Rydberg blockade on a 14-site patch of the Lieb lattice, at detuning Δ = 2

14 atoms sit on a square grid of spacing 1 (dots are empty):
  .  .  .  1  .
  2  3  4  5  6
  .  7  .  8  .
  9 10 11 12 13
  .  .  . 14  .
A radius of 1.6 blockades 26 pairs. No such pair may be doubly excited. In units of half the Rabi frequency, H = −Σ σˣᵢ − Δk on the allowed configurations, where k counts excited atoms and Δ = 2. Bound the lowest energy E₀.

Bounds, including those on Hψ/ψ, ⟨k⟩ and the cliques' levels, are rounded outwards (lower ones down, upper ones up). Widths come from the printed bounds.

Keeping the blockade only inside the cliques {1,4,5}, {2,3,7}, {6}, {8,12,13}, {9,10}, {11,14} enlarges the space, which can only lower the energy. Each clique is then a superatom whose drive grows as √size, with lowest level −(2 + √(4 + 4×3))/2 = −3, −(2 + √(4 + 4×2))/2 > −2.733 and −(2 + √(4 + 4×1))/2 > −2.415, so E₀ ≥ −3×3 − 2×2.733 − 2.415 = −16.881.

Off-diagonal elements are ≤ 0, so E₀ ≥ min Hψ/ψ for any ψ > 0 (Barta). The N(k) configurations with k excitations leave at most F(k) atoms free to be excited. Take ψ = 1.21ᵏ. Then Hψ/ψ (last column) is lowest for an excited set that leaves the most free:
k | N | such a set | its free atoms | F | −k/1.21 − 2k − 1.21F ≥
0 | 1 | {} | {1…14} | 14 | −16.94
1 | 14 | {2} | {1,4,5,6,8…14} | 11 | −16.14
2 | 65 | {2,9} | {1,4,5,6,8,11,12,13,14} | 9 | −16.55
3 | 122 | {2,4,6} | {9…14} | 6 | −15.74
4 | 89 | {2,4,6,9} | {11,12,13,14} | 4 | −16.15
5 | 20 | {2,4,6,9,11} | {13} | 1 | −15.35
6 | 1 | {2,4,6,9,11,13} | {} | 0 | −16.96
So this ψ gives E₀ ≥ −16.96. From above, ψ = 3.5ᵏ weights the rows by N×12.25ᵏ, mostly k = 3 (2.0%), k = 4 (18.0%), k = 5 (49.5%) and k = 6 (30.3%). The unrounded weights give ⟨k⟩ ≥ 5.080, so E₀ ≤ −(2 + 2/3.5)⟨k⟩ ≤ −13.06.

Now let ψ be any function of k. Barta gives E₀ ≥ −15.9 if every ratio r(k) = ψ(k+1)/ψ(k) has F(k)r(k) ≤ 15.9 − 2k − k/r(k−1). Rounding each down:
  r(0) = 15.9/14 → 1.135
  r(1) = (15.9 − 2 − 1/1.135)/11 → 1.183
  r(2) = (15.9 − 4 − 2/1.183)/9 → 1.134
  r(3) = (15.9 − 6 − 3/1.134)/6 → 1.209
  r(4) = (15.9 − 8 − 4/1.209)/4 → 1.147
  r(5) = (15.9 − 10 − 5/1.147)/1 → 1.54
and finally 15.9 − 12 − 6/1.54 ≈ 0.0039 ≥ 0. This is a tridiagonal eigenproblem with squared off-diagonals (k+1)F(k) = 14, 22, 27, 24, 20, 6. Rayleigh's upper bound replaces F(k) by its mean (k+1)N(k+1)/N(k), giving 14, 2²×65/14 ≈ 18.6, 3²×122/65 ≈ 16.9, 4²×89/122 ≈ 11.7, 5²×20/89 ≈ 5.62, 6²×1/20 ≈ 1.80.

Or each excited atom brings its own factor:
atoms | neighbours | factor | true occupation ≈
2, 9 | 2: {3,7} | 1.68 | 0.84
1, 14 | 1: {4,5,6} | 0.88 | 0.005
3, 10 | 3: {2,4,7} | 0.92 | 0.005
6, 13 | 6: {1,5,8} | 1.68 | 0.83
5, 12 | 5: {1,4,6,8} | 0.37 | 0.004
4, 11 | 4: {1,3,5,7,8} | 1.68 | 0.82
7 | 7: {2,3,4,9,10,11} | 0.24 | <0.0001
8 | 8: {4,5,6,11,12,13} | 0.88 | 0.0001
Of the 312 configurations, none is worse than the first of these three:
  {1,3,8,10,14} excited, none free: −10 − 3/0.88 − 2/0.92 ≥ −15.584
  {3,5,10,12} excited, none free: −8 − 2/0.92 − 2/0.37 ≥ −15.580
  {1,7,8,14} excited, none free: −8 − 3/0.88 − 1/0.24 ≥ −15.576
So E₀ ≥ −15.584, against −16.96 with one factor.

Barta's and Rayleigh's bounds, each optimized separately, with parameters counted after symmetry and widths relative to the 2.542 that driving provably gains below −12:
  ψ(k), from the two tridiagonal eigenvalues (6 parameters): [−15.8979, −13.2890], 103%
  a factor per excited atom (8 parameters): [−15.5669, −14.5362], 41%
  × a function of k (13 parameters): [−15.0216, −14.5374], 19%
  × a factor per free atom (19 parameters, 0.2 s): [−14.5772, −14.5418], 1.4%
  × pair factors at distance 2 in the blockade graph (36 parameters, 0.3 s): [−14.5661, −14.5418], 0.96%
  eigenvector (all 312 configurations): [−14.5421, −14.5420]

Eigenvectors also give E₀ ≥ −13.3092 at Δ = 1.75 and −15.8194 at 2.25. By concavity in Δ, the ground state's ⟨k⟩ lies between 4(14.542 − 13.3092) = 4.9312 and 4(15.8194 − 14.542) = 5.1096.